A trapped atom with Weyl spin–orbit coupling

A spin-½ particle in three continuum dimensions has H = ½p² + ½r² + 2σ·p + 0.1σ·L, with Pauli matrices σ and ħ = m = 1. Enclose E, the third level of total angular momentum J = 3/2.

Bounds, including intermediate ones, are rounded outwards (lower ones down, upper ones up). Relative gaps and percentages come from the printed numbers.

The oscillator states (n, ℓ) in this sector have ℓ = 1 or 2, and energy 2n + ℓ + 3/2. On them σ·L = 1 and −3. The term in σ·p joins (n, 1) to (n, 2), with the squared element 4(n + 5/2), and (n, 2) to (n + 1, 1), with 4(n + 1). The sector is a chain with energies aᵢ and bonds bᵢ from i to i + 1:
i | n, ℓ | aᵢ | bᵢ²
0 | 0, 1 | 2.6 | 10
1 | 0, 2 | 3.2 | 4
2 | 1, 1 | 4.6 | 14
3 | 1, 2 | 5.2 | 8
4 | 2, 1 | 6.6 | 18
5 | 2, 2 | 7.2 | 12
6 | 3, 1 | 8.6 | 22
7 | 3, 2 | 9.2 | 16
8 | 4, 1 | 10.6 | 26
9 | 4, 2 | 11.2 | 20
10 | 5, 1 | 12.6 | 30
11 | 5, 2 | 13.2 | 24
12 | 6, 1 | 14.6 | 34
13 | 6, 2 | 15.2 | 28

Cutting the chain gives upper bounds. For lower bounds, Cauchy–Schwarz trades each bond b of the tail for shifts −w and −b²/w of its two sites. If the tail then stays above ε, there are at most as many levels below ε as negative pivots dᵢ = aᵢ − ε − bᵢ²/dᵢ₊₁.

Keep 6 sites, with w alternating between 3.6 and 4.5 from b₅ on. Site 6 becomes 8.6 − 4.5 − 12/3.6 ≥ 0.7, and site 7 becomes 9.2 − 3.6 − 22/4.5 ≥ 0.7. Every two sites these rise by 0.89 and 1.1. At ε = 0.7:
  d₅ = 6.5 − 3.6 ≈ 2.90
  d₄ = 5.9 − 18/2.90 ≈ −0.307
  d₃ = 4.5 + 8/0.307 ≈ 30.6
  d₂ = 3.9 − 14/30.6 ≈ 3.44
  d₁ = 2.5 − 4/3.44 ≈ 1.34
  d₀ = 1.9 − 10/1.34 ≈ −5.6
With two negative pivots, E ≥ 0.7. The plain cut at ε = 3.2 has
  d₅ = 4
  d₄ = 3.4 − 18/4.00 ≈ −1.10
  d₃ = 2 + 8/1.10 ≈ 9.2727
  d₂ = 1.4 − 14/9.2727 ≈ −0.1098
  d₁ = 0 + 4/0.1098 ≈ 36.4
  d₀ = −0.6 − 10/36.4 ≈ −0.87
With three negative pivots, E ≤ 3.2.

Keep 12 sites, with w alternating between 2.5 and 3.1 from b₁₁ on. Site 12 becomes 14.6 − 3.1 − 24/2.5 ≥ 1.900, and site 13 becomes 15.2 − 2.5 − 34/3.1 ≥ 1.732. Every two sites these rise by 0.40 and 0.71. At ε = 1.548:
  d₁₁ = 11.652 − 2.5 ≈ 9.152
  d₁₀ = 11.052 − 30/9.152 ≈ 7.774028
  d₉ = 9.652 − 20/7.774028 ≈ 7.0793311
  d₈ = 9.052 − 26/7.0793311 ≈ 5.37933663
  d₇ = 7.652 − 16/5.37933663 ≈ 4.67765556
  d₆ = 7.052 − 22/4.67765556 ≈ 2.3487892
  d₅ = 5.652 − 12/2.3487892 ≈ 0.542985
  d₄ = 5.052 − 18/0.542985 ≈ −28.0981
  d₃ = 3.652 + 8/28.0981 ≈ 3.936717
  d₂ = 3.052 − 14/3.936717 ≈ −0.504263
  d₁ = 1.652 + 4/0.504263 ≈ 9.5844
  d₀ = 1.052 − 10/9.5844 ≈ 0.0086
With two negative pivots, E ≥ 1.548. The plain cut at ε = 1.560 has
  d₁₁ = 11.64
  d₁₀ = 11.04 − 30/11.64 ≈ 8.463
  d₉ = 9.64 − 20/8.463 ≈ 7.277
  d₈ = 9.04 − 26/7.277 ≈ 5.467
  d₇ = 7.64 − 16/5.467 ≈ 4.7133
  d₆ = 7.04 − 22/4.7133 ≈ 2.3724
  d₅ = 5.64 − 12/2.3724 ≈ 0.582
  d₄ = 5.04 − 18/0.582 ≈ −25.9
  d₃ = 3.64 + 8/25.9 ≈ 3.9489
  d₂ = 3.04 − 14/3.9489 ≈ −0.5053
  d₁ = 1.64 + 4/0.5053 ≈ 9.556
  d₀ = 1.04 − 10/9.556 ≈ −0.0065
With three negative pivots, E ≤ 1.560.

In exact arithmetic, with gaps relative to the oscillator energy 1:
sites | first w | lower | upper | relative gap | seconds
3 | 4.1 | −0.8 | 7.1 | 7.9 | 0.03
4 | 2.9 | −0.3 | 6.0 | 6.3 | 0.03
5 | 4.6 | 0.1 | 5.2 | 5.1 | 0.03
6 | 3.6 | 0.7 | 3.2 | 2.5 | 0.03
8 | 3.2 | 1.49 | 1.98 | 0.49 | 0.03
10 | 2.7 | 1.541 | 1.635 | 0.094 | 0.03
12 | 2.5 | 1.548 | 1.560 | 0.012 | 0.04
15 | 2.9 | 1.54943 | 1.54959 | 1.6e-4 | 0.04
18 | 2.3 | 1.54943644 | 1.54943724 | 8.0e-7 | 0.04
22 | 2.2 | 1.54943648756 | 1.54943648781 | 2.5e-10 | 0.04

The eigenstate's weights on sites 0 to 11 are about 0.0867, 0.0096, 0.1481, 0.1340, 0.0013, 0.0828, 0.1801, 0.1810, 0.0999, 0.0517, 0.0169 and 0.0059, with the rest further along (uncertified). Second-order perturbation theory from site 2 gives 4.6 + 4/1.4 − 14/0.6 ≈ −15.876, which is below the best lower bound by 1740% of 1.

The lowest level at four values of J:
J | without σ·p | lower | upper
1/2 | 1.5 | −1.42131 | −1.42130
3/2 | 2.6 | −1.05597 | −1.05596
5/2 | 3.7 | −0.59228 | −0.59227
7/2 | 4.8 | −0.06592 | −0.06591
Of these, J = 1/2 is the lowest.